Thermal correlation of the spin-½ XY ferromagnet on the chain of linked squares at T = 8

The infinite chain of linked squares has sites A, B, C and D in each cell (x). The bonds are A–B, A–C, A–D(−1), B–D, C–D and their translates, where a bare letter means cell 0. Each site has Pauli matrices X, Y, Z, and H is the sum of −XᵢXⱼ − YᵢYⱼ over bonds. Bound ⟨X₁X₂⟩, where spin 1 is on A and spin 2 is on B, in any equilibrium state at temperature T = 8 that has all of H's symmetries.

Bounds are rounded outwards (lower ones down, upper ones up), unless marked "about". Gaps come from the printed numbers.

In equilibrium no local operator a can lower the free energy, which gives the energy–entropy balance ⟨a†[H,a]⟩/T ≥ ⟨a†a⟩ ln(⟨a†a⟩/⟨aa†⟩). The right side is convex, and so at least its tangent (1 + t)⟨a†a⟩ − c⟨aa†⟩ whenever c ≥ eᵗ.

Number the nearby sites 3 = C, 4 = D(−1), 5 = D. Then [H, X₁] = 2iZ₁Y₂ + 2iZ₁Y₃ + 2iZ₁Y₄ and [H, Z₁] = 2iY₁X₂ − 2iX₁Y₂ + 2iY₁X₃ − 2iX₁Y₃ + 2iY₁X₄ − 2iX₁Y₄, and so on. Symmetry, with complex conjugation, reduces the averages needed below to m₁ = ⟨X₁X₂⟩, m₂ = ⟨Z₁Z₂⟩, m₃ = ⟨X₁X₅⟩, m₄ = ⟨X₁X₄⟩, m₅ = ⟨X₂X₃⟩ and m₆ = ⟨X₂X₄⟩. Each inequality is scaled to whole numbers.

For a lower bound:
a = Z₂ has ⟨a†a⟩ = 1, ⟨aa†⟩ = 1 and ⟨a†[H,a]⟩ = 8m₁, and with t = 0, c = 1 gives m₁ ≥ 0.
So m₁ ≥ 0.

For an upper bound:
a = X₁X₂ + Y₁Y₂ + Z₁Z₂ has ⟨a†a⟩ = 3 − 4m₁ − 2m₂, ⟨aa†⟩ = 3 − 4m₁ − 2m₂ and ⟨a†[H,a]⟩ = 16m₁ − 8m₃ + 8m₄ − 8m₅ − 8m₆, and with t = 0, c = 1 gives 2m₁ − m₃ + m₄ − m₅ − m₆ ≥ 0.
a = X₂ + X₁ + iY₁Z₂ has ⟨a†a⟩ = 3 + 4m₁ − 2m₂, ⟨aa†⟩ = 3 + 2m₂ and ⟨a†[H,a]⟩ = 4 + 20m₁ − 4m₂ + 4m₃ + 4m₄, and with t = 1/2, c = 5/3 gives 6 − 21m₁ + 35m₂ + 3m₃ + 3m₄ ≥ 0.
a = Z₂ + iX₁Y₂ − iY₁X₂ − Z₁ has ⟨a†a⟩ = 4 + 8m₁ − 4m₂, ⟨aa†⟩ = 4 − 8m₁ − 4m₂ and ⟨a†[H,a]⟩ = 16 + 48m₁ − 16m₂ + 8m₃ + 8m₄ + 8m₅ + 8m₆, and with t = 1, c = 11/4 gives 5 − 32m₁ − 5m₂ + m₃ + m₄ + m₅ + m₆ ≥ 0.
Added with weights 7, 1, 7, these make 41 − 231m₁ + 3m₃ + 17m₄ ≥ 0. As no m exceeds 1 in size, m₁ ≤ 61/231, about 0.264.

Imposing this for every a on k connected sites, at 12 equally spaced t up to ±0.6875, with stationarity and positive density matrices on k + 1 sites, is a semidefinite program. Gaps are relative to a 14-site cluster's uncertified 0.12.
k | shapes of k sites | unknown averages | m₁ ≥ | m₁ ≤ | gap | time
1 | 2 | 4 | −0.002 | 1.000 | 835% | 0.1 s
2 | 2 | 10 | 0.078 | 0.179 | 84% | 0.2 s
3 | 3 | 60 | 0.102 | 0.148 | 38% | 1 s

At k = 3, the range is [−0.708, 0.708] without the balance inequalities, [0.102, 0.244] with only the negative t, [0.087, 0.148] with only the positive t, and [0.102, 0.149] with four t up to ±0.5625. Leaving out stationarity changes neither end by as much as 0.001. At other temperatures, with the t spaced to suit, it is [0.030, 0.033] at T = 32, [0.057, 0.068] at T = 16, [0.160, 0.334] at T = 4 and [0.207, 0.596] at T = 2.